Young-diagram inequalities for an SU(4) strip with two sites, one triangle and one square per cell

For each n ∈ ℤ, the sites aₙ and bₙ have four states (colours), P swaps two sites, and

H = Σₙ [2 [P(aₙ, bₙ) + P(bₙ, aₙ₊₁) + P(aₙ, aₙ₊₁)] + P(bₙ, bₙ₊₂)].

Bound the ground-state energy per cell, e, in exact rationals.

Bounds and percentage ranges are rounded outwards (lower ends down, upper ends up), but values after ≈ are rounded to the nearest. The gap and percentages come from the printed bounds.

Averaged over n, let x = ⟨P(aₙ, bₙ) + P(bₙ, aₙ₊₁)⟩/2, y = ⟨P(aₙ, aₙ₊₁)⟩ and z = ⟨P(bₙ, bₙ₊₂)⟩, so that e = 4x + 2y + z. A block here is two groups of sites, with one coupling inside each and one between them. The sum P(A) of all swaps in a group equals Σ(column − row) over the boxes of its Young diagram, which has at most four rows and is written by row lengths. The swaps across are P(A; B) = P(A ∪ B) − P(A) − P(B), and α⊗β → γ gives the diagrams of A, B and A ∪ B. A block's lowest level, averaged over its images under the lattice's symmetries, is a linear inequality on the means, and a linear program combines these.

Single bonds give x ≥ −1, y ≥ −1 and z ≥ −1, so e ≥ −4 − 2 − 1 = −7. Such blocks of three or four gain nothing in x, y and z alone.

Blocks of up to five sites:
- P(a₁, b₁, b₂, a₃; a₂) is least for [211]⊗[1] → [2111], at −5 + 2 = −3, so x + y ≥ −3/2 (the last optimum had −2).
- 2P(a₁, a₂; b₁) − P(a₁, a₂) is least for [11]⊗[1] → [111], at 2(−3 + 1) − (−1) = −3, tied with [2]⊗[1] → [21], so 4x − y ≥ −3.
- P(b₁, a₃, a₄, b₅; b₃) is least for [211]⊗[1] → [2111], at −5 + 2 = −3, so x + z ≥ −3/2 (was −2).
Then e = (11/5)(x + y) + (1/5)(4x − y) + (x + z) ≥ −33/10 − 3/5 − 3/2 = −27/5 = −5.4. An optimal point is x = −9/10, y = −3/5, z = −3/5. Such blocks of six gain nothing in x, y and z alone.

Bring in the uncoupled p = ⟨P(bₙ, bₙ₊₁)⟩ and q = ⟨P(aₙ, aₙ₊₂)⟩, which must cancel in the end:
- P(a₁, a₂, b₂, b₃; b₁, a₃) is least for [211]⊗[2] → [2211], at −5 + 2 − 1 = −4, tied with [22]⊗[11] → [2211], [22]⊗[2] → [222] and [31]⊗[11] → [3111], so 4x + y + z + p + q ≥ −4.
- P(b₁, b₂, a₃, a₄, b₅; b₃) is least for [221]⊗[1] → [2211], at −5 + 2 = −3, tied with [311]⊗[1] → [3111], so 2x + 2z + p ≥ −3.
- 2P(b₁, b₂; a₂) − P(b₁, b₂) is least for [11]⊗[1] → [111], at 2(−3 + 1) − (−1) = −3, tied with [2]⊗[1] → [21], so 4x − p ≥ −3.
- 2P(a₁, a₃; a₂) − P(a₁, a₃) is least for [11]⊗[1] → [111], at 2(−3 + 1) − (−1) = −3, tied with [2]⊗[1] → [21], so 4y − q ≥ −3.
Then e = (2/5)(4x + y + z + p + q) + (1/2)(x + z) + (1/20)(2x + 2z + p) + (9/20)(4x − p) + (2/5)(4y − q) ≥ −8/5 − 3/4 − 3/20 − 27/20 − 6/5 = −101/20 = −5.05. An optimal point is x = −3/4, y = −13/20, z = −3/4, p = 0, q = 2/5.

Bring in the uncoupled r = ⟨P(aₙ, bₙ₊₁) + P(bₙ, aₙ₊₂)⟩/2 and t = ⟨P(aₙ, bₙ₊₂) + P(bₙ, aₙ₊₃)⟩/2, which must cancel in the end:
- 3P(a₁, b₂, b₃; b₁, a₂, a₃) + P(a₁, b₂, b₃) + 3P(b₁, a₂, a₃) is least for [21]⊗[111] → [2211], at 3(−5 − 0 + 3) + 0 + 3×(−3) = −15, tied with [21]⊗[21] → [2211] and [3]⊗[111] → [3111], so 15x + 6y + 3z + 4p + 3q + 7r + t ≥ −15.
- P(a₁, b₁, b₂, a₃; a₂, b₃) is least for [211]⊗[2] → [2211], at −5 + 2 − 1 = −4, tied with [22]⊗[11] → [2211], [22]⊗[2] → [222] and [31]⊗[11] → [3111], so 3x + 2y + z + p + t ≥ −4.
- 2P(a₁, b₁, a₃; a₂, b₃) − P(a₂, b₃) is least for [111]⊗[2] → [2111], at 2(−5 + 3 − 1) − 1 = −7, tied with [21]⊗[11] → [2111] and [21]⊗[2] → [221], so 4x + 4y + 2z − r + 2t ≥ −7.
- 4P(a₁, b₁, b₂, a₃; a₂) − P(a₁, b₁, b₂, a₃) is least for [211]⊗[1] → [2111], at 4(−5 + 2) − (−2) = −10, tied with [31]⊗[1] → [311] and [4]⊗[1] → [41], so 6x + 8y − p − q − 2r ≥ −10.
- 2P(a₂, b₃; b₁) − P(a₂, b₃) is least for [11]⊗[1] → [111], at 2(−3 + 1) − (−1) = −3, tied with [2]⊗[1] → [21], so 2x + 2z − r ≥ −3.
- 2P(a₁, b₃; b₁) − P(a₁, b₃) is least for [11]⊗[1] → [111], at 2(−3 + 1) − (−1) = −3, tied with [2]⊗[1] → [21], so 2x + 2z − t ≥ −3.
Then e = (7/134)(15x + 6y + 3z + 4p + 3q + 7r + t) + (27/134)(3x + 2y + z + p + t) + (1/134)(4x + 4y + 2z − r + 2t) + (21/134)(6x + 8y − p − q − 2r) + (3/67)(2x + 2z − r) + (18/67)(2x + 2z − t) + (17/67)(4x − p) ≥ −105/134 − 54/67 − 7/134 − 105/67 − 9/67 − 54/67 − 51/67 = −329/67 ≈ −4.9104. An optimal point is x = −47/67, y = −44/67, z = −53/67, p = 13/67, q = 21/67, r = 1/67, t = 1/67.

All two-group blocks of up to six among nine consecutive sites (ordered a₁, b₁, a₂, …), with 12 unknowns, give e ≥ −4.8570 from 8 inequalities, a separate certificate that is not printed. The uncoupled p, q, r and t were picked with hindsight, by trying subsets of the means in this program's certificate.

From above, take products of antisymmetrized blocks. A swap is −1 inside one, and between blocks its mean is the chance of equal colours. Periods of 1, 2, 3 and 4 cells were searched.
- Single sites, repeated every three cells: give colour 1 to a₁, b₂, colour 2 to b₁, a₃ and colour 3 to a₂, b₃. Then x = 0, y = 0 and z = 0, so e ≤ 0.
- Pairs, repeated every two cells: antisymmetrize a₁b₁ in colours {1, 2} and a₂b₂ in colours {3, 4}. Then x = (−2×1 + 2×0)/4 = −1/2, y = 0 and z = 1/2, so e ≤ −3/2 = −1.5.
- Up to four sites, repeated every two cells: antisymmetrize a₁b₁a₂b₂ in a singlet. Then x = (−3×1 + 1/4)/4 = −11/16, y = (−1 + 1/4)/2 = −3/8 and z = 1/4, so e ≤ −13/4 = −3.25.

Numerically, weighted clusters of 8 sites certify e ≥ −4.415 (4 s), and a matrix-product state of bond dimension 32 certifies e ≤ −3.850 (6 s). The gap between the rational bounds −4.8570 (from all two-group blocks) and −13/4 is 1.61, about 29% of the best upper bound's depth below the infinite-temperature energy of 1.75. By the numerical bounds, the rational lower bound's own error is 27 to 63% of that gap.

The matrix-product state has x = −0.743, y = −0.463, z = 0.046, p = −0.102, q = 0.329, r = 0.147 and t = 0.170 (uncertified).

With coupling J on the z bonds, e = 4x + 2y + Jz. Leaving out the uncoupled pairs, the inequalities above give:

J | optimal x, y, z | e ≥
0 to 2 | −9/10, −3/5, −3/5 | −24/5 − (3/5)J
2 to 8 | −1/2, −1, −1 | −4 − J